Frustrating spins 1/2 on a 7-site fragment of the face-centred cubic lattice

All 7 sites have spin s = 1/2. H = Σ J Sᵢ·Sⱼ over 12 bonds:
J = 1 on 1–2, 2–7, 3–7, 4–7, 5–7, 6–7
J = x on 2–3, 2–4, 2–5, 2–6, 3–5, 4–6
As x rises from 0, bound the first point x* at which the ground state's total spin changes.

Bounds are rounded outwards (lower ones down, upper ones up), and the intercepts and slopes of the states' lines are rounded up. Percentages come from the printed bounds.

Write H = A + xB. For x ≤ 0, Lieb–Mattis applies to the sublattices {1,7} and {2…6}, of spins 2×1/2 = 1 and 5×1/2 = 5/2, so S = 3/2. Let E be the lowest energy with S = 3/2, and F that of the other 3 sectors. Certified diagonalization (<0.1 s) gives, at x = 0:
S | multiplets | energy ≥ | slope ⟨B⟩ ≤
1/2 | 14 | −1.855 | −0.213
3/2 | 14 | −2.342 | 1.003
5/2 | 6 | −1.526 | 1.494
7/2 | 1 | 1.499 | 1.501

Split B into solvable pieces, with S(…) summing spins:
  0.5 S(2,3,5)² ≥ 0.5×(1/2)×(3/2) = 0.375; likewise S(2,4,6)²
Subtract the squares' s(s+1) terms, 3×0.75 = 2.25. So B ≥ 2×0.375 − 2.25 = −1.5. By Weyl, F ≥ −1.855 − 1.5x while E's state at x = 0 gives E ≤ −2.341 + 1.003x, so x* ≥ 0.486/2.503 ≥ 0.194.

E and F are concave, so they lie above their chords and below their states' lines ⟨A⟩ + x⟨B⟩. The spin holds while one of E's lines is under F's chords, and has changed once one of F's lines is under E's chords. A coarse scan first finds the spin changed at x = 1.5, so start there.
x = 1.5: E ≥ −2.954 with line −1.54 − 0.941x, and F ≥ −3.251 (S = 1/2) with line −0.999 − 1.499x.
  −2.341 + 1.003x minus F's chord is −0.486 at 0 and 2.4145 at 1.5, so x* ≥ 1.5×0.486/2.9005 ≥ 0.25.
  −0.999 − 1.499x minus E's chord is 1.343 at 0 and −0.2935 at 1.5, so x* ≤ 1.5×1.343/1.6365 ≤ 1.24.
x = 1: E ≥ −2.501 with line −1.649 − 0.849x, and F ≥ −2.501 (S = 1/2) with line −0.999 − 1.499x.
  −2.341 + 1.003x minus F's chord is −0.486 at 0 and 1.163 at 1, so x* ≥ 1×0.486/1.649 ≥ 0.29.
  −0.999 − 1.499x minus E's chord is 0.003 at 1 and −0.2935 at 1.5, so x* ≤ 1 + 0.5×0.003/0.2965 ≤ 1.01.
x = 0.5: E ≥ −2.163 with line −1.987 − 0.35x, and F ≥ −2.044 (S = 1/2) with line −1.737 − 0.612x.
  [0, 0.5] is safe: at worst, at 0.5, −2.162 < −2.044.
  −1.649 − 0.849x minus F's chord is −0.0295 at 0.5 and 0.003 at 1, so x* ≥ 0.5 + 0.5×0.0295/0.0325 ≥ 0.953.
x = 0.98: E ≥ −2.484 with line −1.657 − 0.842x, and F ≥ −2.477 (S = 1/2) with line −1.348 − 1.151x.
  [0.5, 0.98] is safe: at worst, at 0.98, −2.482 < −2.477.
  −1.657 − 0.842x minus F's chord is −0.00516 at 0.98 and 0.002 at 1, so x* ≥ 0.98 + 0.02×0.00516/0.00716 ≥ 0.994.
x = 0.997: E ≥ −2.4975 with line −1.651 − 0.8489x, and F ≥ −2.4966 (S = 1/2) with line −1.3355 − 1.1644x.
  [0.98, 0.997] is safe: at worst, at 0.997, −2.4973 < −2.4966.
  −1.651 − 0.8489x minus F's chord is −0.0007533 at 0.997 and 0.0011 at 1, so x* ≥ 0.997 + 0.003×0.0007533/0.0018533 ≥ 0.9982.
  −1.3355 − 1.1644x minus E's chord is 0.0011 at 1 and −0.1281 at 1.5, so x* ≤ 1 + 0.5×0.0011/0.1292 ≤ 1.0043.
x = 0.999: E ≥ −2.4992 with line −1.6503 − 0.8496x, and F ≥ −2.4989 (S = 1/2) with line −1.334 − 1.1659x.
  [0.997, 0.999] is safe: at worst, at 0.999, −2.4990 < −2.4989.
  −1.651 − 0.8489x minus F's chord is −0.0001511 at 0.999 and 0.0011 at 1, so x* ≥ 0.999 + 0.001×0.0001511/0.0012511 ≥ 0.9991.
x = 0.9996: E ≥ −2.4997 with line −1.6501 − 0.8498x, and F ≥ −2.4996 (S = 1/2) with line −1.3336 − 1.1663x.
  −1.651 − 0.8489x minus F's chord is −0.0001511 at 0.999 and 0.00003956 at 0.9996, so x* ≥ 0.999 + 0.0006×0.0001511/0.00019066 ≥ 0.9994.

So 0.9994 ≤ x* ≤ 1.0043. The width is 0.49% of the lower end, and Weyl's bound reached 19% of that end. To first order in x, S = 1/2 would cross at (−1.855 + 2.342)/(1.003 + 0.213) ≈ 0.400. Classical spins start to cant near 0.200. Further diagonalization finds a ground state with S = 1/2 at x = 1.01, 1.5, 2, 3, 5 and 10.